Magnetization steps of spins 1 on a ring of 9 with second-neighbour bonds

All 9 sites have spin s = 1. H = Σ J Sᵢ·Sⱼ over 18 bonds:
J = 1 on the path 1–2–…–9, 1–3, 1–8, 1–9, 2–4, 2–9, 3–5, 4–6, 5–7, 6–8, 7–9
Bound the lowest energy E(S) of each total spin. With M the total Sᶻ, which M are provably the ground state's in H − hM?

Bounds on E(S) are rounded outwards (lower ones down, upper ones up). Gaps, steps and percentages come from the printed numbers.

The polarized state has E(9) = 18×1 = 18. A magnon Σ uᵢS⁻ᵢ lowers this by ε if εuᵢ = Σⱼ J sⱼ(uᵢ − uⱼ). Here Σⱼ J sⱼ is 4 on every site, which leads to ε(ε − 6)²(ε³ − 12ε² + 45ε − 51)² = 0. The largest ε is 6 (2-fold). With each spin split into 2s spins 1/2, magnons are bosons whose hard cores and SᶻSᶻ repulsion (J > 0) only raise the energy, so E(9 − k) ≥ 18 − 6k, and ε is the saturation field. A mode with this ε has u = 1 on {1,4,7} and −1 on {2,5,8}, and 0 elsewhere.

For S = 3, split H − 2.5M into solvable pieces and their symmetry images, whose minima add up to a lower bound. S(A) sums the spins on the sites A, and a ⊗ b → c gives the sizes of two spins and of their sum. M′ is a piece's own M:
  0.5 S₁·S₃ − 0.5M′ is least at 1 ⊗ 1 → 0: 0.5×(−2) − 0.5×0 = −1; likewise S₁·S₈, S₂·S₄, S₂·S₉, S₃·S₅, S₄·S₆, S₅·S₇, S₆·S₈ and S₇·S₉
  0.25 S(1,2,3)² − 0.5M′ is least at spin 0: 0.25×0 − 0.5×0 = 0 [9 images]
Bonds in several pieces get their full J: 2×0.5 = 1 on 1–2, 1–3 (and bonds equivalent by symmetry). The pieces' fields total 5×0.5 = 2.5 on every site. Subtract the squares' s(s+1) terms, 13.5. The sum is −9×1 − 13.5 = −22.5, so at M = S, E(S) ≥ −22.5 + 2.5S.

A moment bound minimizes ⟨H⟩ requiring only ⟨O†O⟩ ≥ 0 for spin polynomials O of a given degree (at degree 3, scalars and vectors on connected sites), and that S² acts as S(S+1) in the moments used. From degree 2 it also uses two facts about a sector's lowest state: ⟨[H, Sᵢ·Sⱼ×Sₖ]⟩ = 0, and ⟨[O, [H, O]]⟩ ≥ 0 for O = Σ c Sᵢ·Sⱼ. At S = 3 the sizes are 4 (<0.1 s), 54 (<0.1 s) and 347 (0.4 s) moments. Certified bounds on E(S), with the pieces retuned for each S:
S | multiplets | magnons ≥ | pieces ≥ | degree 1 ≥ | degree 2 ≥ | degree 3 ≥ | trial ≤
8 | 8 | 12.000 | 11.500 | 5.999 | 11.719 | 11.971 | 12.000
7 | 36 | 6.000 | 5.000 | 0.666 | 6.113 | 6.360 | 6.395
6 | 111 | 0.000 | −1.500 | −4.001 | 1.191 | 1.435 | 1.587
5 | 258 | −6.000 | −6.500 | −8.001 | −3.036 | −2.822 | −2.653
4 | 468 | −12.000 | −11.000 | −11.334 | −6.561 | −6.380 | −6.196
3 | 672 | −18.000 | −15.000 | −14.001 | −9.373 | −9.188 | −9.054
2 | 750 | −24.000 | −17.250 | −16.001 | −11.434 | −11.192 | −10.959
1 | 603 | −30.000 | −18.750 | −17.334 | −12.771 | −12.485 | −12.307
0 | 232 | −36.000 | −20.250 | −18.001 | −13.426 | −13.080 | −13.003

Relative to the spectrum's width, about 18 + 13.003 = 31.003, the worst gaps to the trial energies are 74% for magnons (at S = 0), 23% for pieces (at S = 0), 19% for degree 1 (at S = 8), 1.5% for degree 2 (at S = 2) and 0.75% for degree 3 (at S = 2).

M = S is lowest wherever its trial energy − hS is below the lower bound − hS′ of every other spin S′. That proves these steps below saturation:
  M = 0 between h = 0 and −12.485 + 13.003 = 0.518
  M = 1 between h = −12.307 + 13.08 = 0.773 and −11.192 + 12.307 = 1.115
  M = 2 between h = −10.959 + 12.485 = 1.526 and −9.188 + 10.959 = 1.771
  M = 3 between h = −9.054 + 11.192 = 2.138 and −6.38 + 9.054 = 2.674
  M = 4 between h = −6.196 + 9.188 = 2.992 and −2.822 + 6.196 = 3.374
  M = 5 between h = −2.653 + 6.38 = 3.727 and 1.435 + 2.653 = 4.088
  M = 6 between h = 1.587 + 2.822 = 4.409 and 6.36 − 1.587 = 4.773
  M = 7 between h = 6.395 − 1.435 = 4.96 and 12 − 6.395 = 5.605
  M = 8 between h = 12 − 6.36 = 5.64 and 18 − 12 = 6
The widest of these, at 7/9 of the full M, spans 11% of the saturation field.